Two-electron density-matrix bounds for the aminoxyl radical (H₂NO), (11e, 9o)

The model geometry is Cs, with these bond lengths in Å: N–O 1.26; each N–H 1.02. Angles: H1–N–H2 118°, H1–N–O 120°. H is the Coulomb Hamiltonian of 11 electrons in the 9 natural orbitals of a ²A′ CASSCF/cc-pVDZ solution, with 3 inner orbitals (3 a′) kept full. This finite model is defined by its integrals in double precision, and its lower bounds say nothing about the continuum.

Orbitals (Cs labels; main atomic weights):
1 (a″): O 2p
2 (a′): σ(N–O, N–H); N 2s 52%, H 1s 23%
3 (a′): π(N–O); N 2p 56%, O 2p 34%
4 (a″): σ(N–H); N 2p 57%, H 1s 41%
5 (a′): σ(N–O); O 2p 49%, N 2p 42%
6 (a′): π*(N–O); O 2p 61%, N 2p 37%
7 (a′): σ*(N–O); O 2p 37%, N 2p 24%, N 2s 24%
8 (a″): σ*(N–H); H 1s 55%, N 2p 38%
9 (a′): σ*(N–H); H 1s 55%, N 2p 21%

The determinant Φ with occupations |222221000⟩ and unpaired spins up lies at −130.3933 hartree. E is H's lowest doublet eigenvalue, in millihartree (mEh) from there, and −E will be called the correlation energy. How closely does each positivity condition bound E, and what does it forbid?

Energy bounds are rounded outwards (lower ones down, upper ones up). The gaps and percentages that follow come from the printed numbers, and are rounded down where marked ≥.

⟨H⟩ is linear in the one- and two-electron density matrices (the moments), so its minimum under conditions that every state obeys is a lower bound, here certified in interval arithmetic. The minimizing moments are called the optimum. With annihilators a, occupations n = a†a and their total N, ⟨B†B⟩ ≥ 0 for any linear combination B of monomials aa (D), a†a† (Q) or a†a (G). For aaa (T1) or a†aa (T2), the three-electron terms cancel in ⟨B†B + BB†⟩ ≥ 0. With S_z = S = 1/2, the sum rules are ⟨X(N↑ − 6)⟩ = ⟨X(N↓ − 5)⟩ = ⟨XS₊⟩ = 0 for X = 1 or a†a. They fix 15 ↑↑, 30 ↑↓ and 10 ↓↓ electron pairs, and 3, 12 and 6 hole pairs. The 2,439 distinct moments fill blocks of these sizes.
operators | A′ | A″
D, Q, ΔS_z = 0 | 45 | 36
D, Q, ΔS_z = ±1 | 18 | 18
G, ΔS_z = 0 | 90 | 72
G, ΔS_z = ±1 | 45 | 36
T1, ΔS_z = ±1/2 | 162 | 162
T1, ΔS_z = ±3/2 | 38 | 46
T2, ΔS_z = ±1/2 | 540 | 513
T2, ΔS_z = ±3/2 | 162 | 162

H couples Φ by V = 175 mEh to a function with occupations |221212100⟩ that lies Δ = 1516 above it, so those two alone reach about Δ/2 − √(V² + Δ²/4) = −20. Full CI (3,048 ²A′ functions) gives a state Ψ with the leading weights |222221000⟩ 0.952, |221212100⟩ 0.0094, |222201200⟩ 0.0052, |222021020⟩ 0.0043, |212121011⟩ 0.0027, |121222010⟩ 0.0026 and occupations 1.993, 1.986, 1.980, 1.978, 1.967, 1.017, 0.034, 0.025, 0.021. Ψ proves E ≤ −102.722 and is numerically exact, so a lower bound's gap to that is its own slack. Among cheaper upper bounds, CISD (212 functions) gives −98.5, CISDT (906 functions) gives −99.5 and CISDTQ (2,013 functions) gives −102.656, with excitations counted by orbital occupations.

In the ladder, Pauli caps each spin orbital at one electron. An eigenvalue is the least value of a condition's mean square over B with coefficients of norm 1, and the last column has those below −10⁻⁵ of the next two conditions, at each optimum.
conditions | E ≥ | gap | gap over −E | seconds | eigenvalues
D | −11391 | 11288.278 | 10989% | 5.3 | Q −4.4, G −25
D+Pauli | −8287 | 8184.278 | 7967% | 5.0 | Q −1.0, G −8.6
DQ | −624 | 521.278 | 507% | 4.3 | G −1.1, T1 −0.28
DG | −134.2 | 31.478 | 31% | 6.2 | Q −0.026, T1 −0.020
DQG | −120.57 | 17.848 | 17% | 6.4 | T1 −0.0069, T2 −0.012
DQG+T1 | −110.05 | 7.328 | 7.1% | 12 | T2 −0.0042
DQG+T2 | −103.260 | 0.538 | 0.52% | 82 | –
DQG+T1+T2 | −103.260 | 0.538 | 0.52% | 79 | –

D alone lets orbital 5 [σ(N–O)] hold 4.26 electrons, and Pauli closes 27% of the D gap.

The D+Pauli optimum violates Q, for example on orbitals 1 [O 2p] and 6 [π*(N–O)]. For B = a†₁↑a†₆↑, B†B = (1−n₁↑)(1−n₆↑) = 1 − n₁↑ − n₆↑ + n₁↑n₆↑ has the rounded mean 0.000 in Ψ, but −0.967 in that optimum. In all, Q closes 94% of the D+Pauli gap. Imposing this inequality alone gives E ≥ −8265, or 0.3% of the gain from Q. All of Q on these 2 orbitals gives E ≥ −8084, or 2.6% of that gain.

The DQ optimum violates G, for example on orbitals 1 [O 2p], 3 [π(N–O)] and 6 [π*(N–O)]. Take B₁ = a†₆↑a₁↓ and B₂ = a†₃↑a₁↓.
rounded mean of | Ψ | DQ
B₁†B₁ = n₁↓(1−n₆↑) = n₁↓ − n₁↓n₆↑ | 0.001 | 0.051
B₂†B₂ = n₁↓(1−n₃↑) = n₁↓ − n₁↓n₃↑ | 0.003 | −0.014
B₁†B₂ = −n₁↓a†₃↑a₆↑ | −0.001 | 0.158
The last column's −0.014 for B₂ is already impossible, and the cross term makes it worse. For B = B₁ − B₂, ⟨B†B⟩ = 0.051 − 0.014 − 2×0.158 = −0.279, against 0.006 in Ψ. In all, G closes 97% of the DQ gap. Imposing this 2×2 block alone gains next to nothing. All of G on these 3 orbitals gives E ≥ −612, or 2.4% of the gain from G.

The DG optimum violates Q, for example on orbital 1 [O 2p]. For B = a†₁↑a†₁↓, B†B = (1−n₁↑)(1−n₁↓) = 1 − n₁↑ − n₁↓ + n₁↑n₁↓ has the mean 0.001 in Ψ, but −0.007 in that optimum. In all, Q closes 43% of the DG gap. Imposing this inequality alone gives E ≥ −133.9, or 2.2% of the gain from Q.

The DQG optimum violates T1, for example on orbitals 1 [O 2p], 4 [σ(N–H)] and 8 [σ*(N–H)]. For B = a₈↓a₄↓a₁↓ (braces are anticommutators), {B†, B} = n₁↓n₄↓n₈↓ + (1−n₁↓)(1−n₄↓)(1−n₈↓) = 1 − n₁↓ − n₄↓ − n₈↓ + n₁↓n₄↓ + n₁↓n₈↓ + n₄↓n₈↓ has the mean 0.0017 in Ψ, but −0.0015 in that optimum. In all, T1 closes 59% of the DQG gap. Imposing this inequality alone gives E ≥ −120.55, or 0.2% of the gain from T1. All of T1 on these 3 orbitals gives E ≥ −120.55, or 0.2% of that gain.

The DQG optimum violates T2, for example on orbitals 1 [O 2p], 4 [σ(N–H)], 5 [σ(N–O)], 7 [σ*(N–O)] and 8 [σ*(N–H)]. Take B₁ = a†₅↑a₄↓a₁↓ and B₂ = a†₇↑a₈↓a₄↓.
rounded mean of | Ψ | DQG
{B₁†, B₁} = n₁↓n₄↓(1−n₅↑) + (1−n₁↓)(1−n₄↓)n₅↑ = n₅↑ + n₁↓n₄↓ − n₁↓n₅↑ − n₄↓n₅↑ | 0.0155 | 0.0175
{B₂†, B₂} = n₄↓(1−n₇↑)n₈↓ + (1−n₄↓)n₇↑(1−n₈↓) | 0.0041 | 0.0015
{B₁†, B₂} = −[n₄↓ + (1−n₄↓)]a†₁↓a†₇↑a₈↓a₅↑ = −a†₁↓a†₇↑a₈↓a₅↑ | −0.0051 | −0.0080
In the last column the cross term's size exceeds the Cauchy–Schwarz limit √(0.0175×0.0015) = 0.0051. For B = B₁ + 2B₂, ⟨B†B + BB†⟩ = 0.0175 + 4×0.0015 − 4×0.0080 = −0.0085, against 0.0115 in Ψ. In all, T2 closes 97% of the DQG gap. Imposing this 2×2 block alone gives E ≥ −120.54, or 0.2% of the gain from T2. All of T2 on these 5 orbitals gives E ≥ −119.74, or 4.8% of that gain.

T2 closes 93% of the DQG+T1 gap. Its eigenvalue −0.0042 at that optimum belongs to B = 0.40 n₁↓a₈↓ − 0.39 n₄↓a₈↓ − 0.30 n₄↑a₈↓ + 0.20 n₁↑a₈↓ − 0.19 a†₈↑a₉↓a₉↑ + …

The optima's moments, here and above, are uncertified. In this selection, n with no arrow counts both spins, and S is an orbital's spin.
rounded mean of | Ψ | DQG+T1+T2 | DQG+T1 | DQG | DQ
n₁ | 1.993 | 1.992 | 1.985 | 1.985 | 1.569
n₂ | 1.986 | 1.986 | 1.985 | 1.981 | 1.851
n₃ | 1.980 | 1.980 | 1.976 | 1.973 | 1.734
n₄ | 1.978 | 1.978 | 1.974 | 1.973 | 1.795
n₅ | 1.967 | 1.966 | 1.964 | 1.963 | 1.782
n₆ | 1.017 | 1.017 | 1.024 | 1.027 | 1.186
n₇ | 0.034 | 0.035 | 0.040 | 0.041 | 0.421
n₈ | 0.025 | 0.026 | 0.027 | 0.029 | 0.316
n₉ | 0.021 | 0.021 | 0.025 | 0.028 | 0.346
a†₇↑a†₇↓a₅↓a₅↑ | −0.072 | −0.073 | −0.076 | −0.081 | −0.171
a†₈↑a†₈↓a₄↓a₄↑ | −0.066 | −0.067 | −0.072 | −0.073 | −0.210
a†₉↑a†₉↓a₄↓a₄↑ | −0.039 | −0.039 | −0.040 | −0.056 | −0.048
S₅·S₇ | −0.010 | −0.010 | −0.010 | −0.012 | −0.004
S₁·S₈ | −0.004 | −0.004 | −0.005 | −0.005 | −0.070

So −103.260 ≤ E ≤ −102.722. CISD provably holds at least 98.5/120.57 ≥ 81.6% of the correlation energy by DQG, and 98.5/103.260 ≥ 95.3% by DQG+T1+T2.